The ground-state spin of Cr₆V as a centred octahedron

Sites 1…6 are Cr³⁺ (s = 3/2); site 7 is V⁴⁺ (s = 1/2). H = Σ J Sᵢ·Sⱼ over 18 bonds (model values, cm⁻¹):
J = 30 on 1–7, 2–7, 3–7, 4–7, 5–7, 6–7
J = 10 on 1–2, 1–3, 1–4, 1–5, 2–3, 2–5, 2–6, 3–4, 3–6, 4–5, 4–6, 5–6
Without diagonalizing, which total spin from 1/2 to 19/2 has the least energy E(S)? M is the total Sᶻ.

Bounds are rounded outwards (lower ones down, upper ones up) unless marked “about”. Differences and the percentage come from the printed bounds.

Lieb–Mattis fails on the loop 1–2–3–1, with its 3 antiferromagnetic bonds. A best collinear state turns 2, 3, 4, 5 down and frustrates 1–7, 2–3, 2–5, 3–4, 4–5, 6–7, for an energy −405 + 2×135 = −135 and |M| = 5/2.

S(A) sums the spins on the sites A, and a ⊗ b → c gives the sizes of two spins and of their sum. In a coupled state Sᵢ acts as gᵢS(A) (projection theorem), with g = 1 at first. Joining A to B adds the energy K times the product S(A)·S(B), where K = Σ J gᵢgⱼ over the bonds between them:
  Align S(1,6) to 3: g = 1/2.
  Align S(2,4,7) to 7/2: g = 1/7 for s = 1/2 and 3/7 for s = 3/2, inner bonds 2×30×0.75 = 45.
  Align S(3,5) to 3: g = 1/2.
  S(1,6) with S(3,5), 3 ⊗ 3 → 4: product (20 − 12 − 12)/2 = −2, K = 4×10×(1/2)×(1/2) = 10, energy −20; g scales by 1/2 and 1/2.
  S(1,3,5,6) with S(2,4,7), 4 ⊗ 7/2 → 1/2: product (0.75 − 20 − 15.75)/2 = −17.5, K = 8×10×(1/4)×(3/7) + 4×30×(1/7)×(1/4) = 90/7, energy −225.
So min E ≤ 45 − 20 − 225 = −200, with S = 1/2. DMRG finds nothing lower, which leaves E(1/2) ≤ −200. Any sector with a lower bound above that is out.

Split H − 40M into solvable pieces and their symmetry images, whose minima add up to a lower bound. M′ is a piece's own M:
  10 S₇·S(1…6) is least at 1/2 ⊗ 9 → 17/2: 10×(−5) = −50
  2.5 S(1,2,3,7)² − 10M′ is least at spin 1: 2.5×2 − 10×1 = −5 [8 images]
Bonds in several pieces get their full J: 2×5 = 10 on 1–2; 10 + 4×5 = 30 on 1–7 (and bonds equivalent by symmetry). The pieces' fields total 4×10 = 40 on 1…6; 8×10 = 80 on 7. The field in excess on single spins costs at most 40×(1/2) = 20. Subtract the squares' s(s+1) terms, 240. The sum is −50 − 8×5 − 20 − 240 = −350, so at M = S, E(S) ≥ −350 + 40S. That reaches −200 at S ≈ 3.75, and excludes S ≥ 9/2.

A moment bound minimizes ⟨H⟩ requiring only ⟨O†O⟩ ≥ 0 for spin polynomials O of a given degree (at degree 3, scalars and vectors on connected sites), and that S² acts as S(S+1) in the moments used. Optimality adds two facts about a sector's lowest state: ⟨[H, Sᵢ·Sⱼ×Sₖ]⟩ = 0, and ⟨[O, [H, O]]⟩ ≥ 0 for O = Σ c Sᵢ·Sⱼ. Certified bounds on E(S) (costs are for S = 1/2), with a dash where one wasn't run:
S | multiplets | degree 1 (3 moments, <0.1 s) ≥ | degree 2 (17, <0.1 s) ≥ | + optimality (17, <0.1 s) ≥ | + degree 3 (74, 0.5 s) ≥ | trial ≤
1/2 | 124 | −255.01 | −200.01 | −200.01 | −200.01 | −200.00
3/2 | 210 | −258.55 | −195.01 | −195.01 | −195.01 | −194.99
5/2 | 240 | −251.24 | −180.01 | – | – | –
7/2 | 216 | −233.74 | −155.01 | – | – | –
The spins not listed are already excluded.

Degree 1 removes none; degree 2 removes S = 3/2, 5/2 and 7/2. E(1/2) is enclosed to 0.01 cm⁻¹ (0.0050% of 200). So the ground state has S = 1/2, and not the collinear 5/2. The lowest level of another spin lies between −195.01 + 200 = 4.99 and −194.99 + 200.01 = 5.02 cm⁻¹ higher. In H − hM, no higher spin crosses before h = 4.99 cm⁻¹, about 5.3 T at g = 2 (0.9337 cm⁻¹ per tesla).

Uncertified, symmetrized ⟨Sᵢ·Sⱼ⟩ at S = 1/2 in the last relaxation (trial state in brackets), for one bond of each symmetry class: −1.42 (−1.42) on 1–2, −0.17 (−0.17) on 1–7.